Consistent marginals for the spin-1 compass–Heisenberg J₁–J₃ chain

Each site n ∈ ℤ has a spin Sₙ of length 1 (ħ = 1), and

H = Σₙ [Sₙ·Sₙ₊₁ + 0.5 (SˣₙSˣₙ₊₁ + SᶻₙSᶻₙ₊₃) + Sₙ·Sₙ₊₃].

Bound the ground-state energy per site, e, by requiring a cluster's density matrix to look translation invariant.

Gaps and percentages come from the printed, rounded numbers, unless stated otherwise.

On S₁…S₅, sharing each term equally among its copies gives

K = (1/4) (S₁·S₂ + S₂·S₃ + S₃·S₄ + S₄·S₅ + Sᶻ₁Sᶻ₄ + Sᶻ₂Sᶻ₅) + (1/8) (Sˣ₁Sˣ₂ + Sˣ₂Sˣ₃ + Sˣ₃Sˣ₄ + Sˣ₄Sˣ₅) + (1/2) (S₁·S₄ + S₂·S₅),

whose translates add up to H. The sectors of K begin at −3.2791 for even parity of the number of steps down from all spins up and −3.217 for odd. So e ≥ −3.2791 (bounds are verified and rounded outwards). Averaged over translations, the true state has the same reduced density matrix (marginal) on S₁…S₄ and S₂…S₅, and minimizing ⟨K⟩ under that condition raises the bound to −3.2211. To see what matters, each row below requires one more operator to have the same mean on all its copies in the cluster. Each was picked for its gain and simplicity, from up to 13 tried at that step.

operator | copies' means in the previous optimal density matrix | e ≥ | part of the full gain so far | lost if only this row is dropped (from unrounded values)
SʸₙSʸₙ₊₂ | −0.03, 0.13, −0.03 | −3.2462 | 57% | 24%
SˣₙSˣₙ₊₁ | −0.536, −0.606, −0.606, −0.536 | −3.2307 | 83% | 0.1%
(Sˣₙ)² | 0.749, 0.726, 0.788, 0.726, 0.749 | −3.2278 | 88% | 11%
SʸₙSʸₙ₊₁ | −0.214, −0.248, −0.248, −0.214 | −3.2236 | 96% | 6%
(Sᶻₙ)² | 0.712, 0.698, 0.727, 0.698, 0.712 | −3.2224 | 98% | 2%

The multipliers of these conditions add terms that cancel between translates. Rounded, they give the certificate

K′ = 0.24 S₁·S₂ + 0.26 S₂·S₃ + 0.26 S₃·S₄ + 0.24 S₄·S₅ + 0.14 Sˣ₁Sˣ₂ + 0.1 Sˣ₂Sˣ₃ + 0.12 Sˣ₃Sˣ₄ + 0.14 Sˣ₄Sˣ₅ + 0.5 S₁·S₄ + 0.5 S₂·S₅ + 0.25 Sᶻ₁Sᶻ₄ + 0.25 Sᶻ₂Sᶻ₅ − 0.12 Sʸ₁Sʸ₃ + 0.24 Sʸ₂Sʸ₄ − 0.12 Sʸ₃Sʸ₅ − 0.1 (Sˣ₂)² + 0.18 (Sˣ₃)² − 0.08 (Sˣ₄)² + 0.12 Sʸ₁Sʸ₂ − 0.12 Sʸ₂Sʸ₃ − 0.1 Sʸ₃Sʸ₄ + 0.1 Sʸ₄Sʸ₅ + 0.06 (Sᶻ₁)² − 0.08 (Sᶻ₂)² + 0.04 (Sᶻ₃)² − 0.08 (Sᶻ₄)² + 0.06 (Sᶻ₅)².

The sectors of K′ begin at −3.223 for even parity and −3.225805 for odd. So e ≥ −3.2259. The last row's −3.2224 uses the multipliers before rounding, and the full −3.2211 uses all the conditions, in separate certificates.

Matrix-product states of bond dimension χ give e ≤ −2.709 (χ = 2), −2.800 (χ = 4), −2.848 (χ = 8), −2.855 (χ = 16) and −2.856 (χ = 32). The best product state found has −2.500, so the correlation energy is about 0.356. The table's three lower bounds impose no condition, equal means for the terms of H, and equal marginals. The gap from the third to −2.856 is given relative to the correlation energy.

cluster | states | no condition | terms of H | marginals | gap | time
S₁…S₄ | 81 | −3.647 | −3.524 | −3.523 | 187% | 0.04 s
S₁…S₅ | 243 | −3.2791 | −3.264 | −3.2211 | 103% | 1 s

Hence −3.2211 ≤ e ≤ −2.856. The lower bound comes from the marginals on S₁…S₅, by a separate certificate that is not printed. On S₁…S₅, operators outside H close 11% of the gap left at −3.264.

uncertified mean | optimum on 5 spins | trial state
Sₙ·Sₙ₊₁ | −1.160 | −1.204
SˣₙSˣₙ₊₁ | −0.481 | −0.322
Sₙ·Sₙ₊₃ | −1.544 | −1.144
SᶻₙSᶻₙ₊₃ | −0.553 | −0.696
SʸₙSʸₙ₊₂ | 0.157 | 0.062
(Sˣₙ)² | 0.716 | 0.627
SʸₙSʸₙ₊₁ | −0.252 | −0.175
(Sᶻₙ)² | 0.697 | 0.836

The optimum has entropy 1.56 bits on S₁…S₅ but 2.36 on S₁…S₄, a drop that no translation-invariant state can have.

With coefficient g on O = SᶻₙSᶻₙ₊₃, equal marginals within S₁…S₄ and freshly optimized trial states with χ ≤ 16 give:

g | e ≥ | e ≤ | product state | gap | ⟨O⟩ at the optimum | in the trial state
0.25 | −3.395 | −2.796 | −2.500 | 202% | −0.485 | −0.177
0.5 | −3.523 | −2.855 | −2.500 | 188% | −0.540 | −0.718
0.75 | −3.665 | −3.054 | −2.750 | 201% | −0.594 | −0.839
1 | −3.820 | −3.269 | −3.000 | 205% | −0.647 | −0.882
1.5 | −4.167 | −3.722 | −3.500 | 200% | −0.739 | −0.924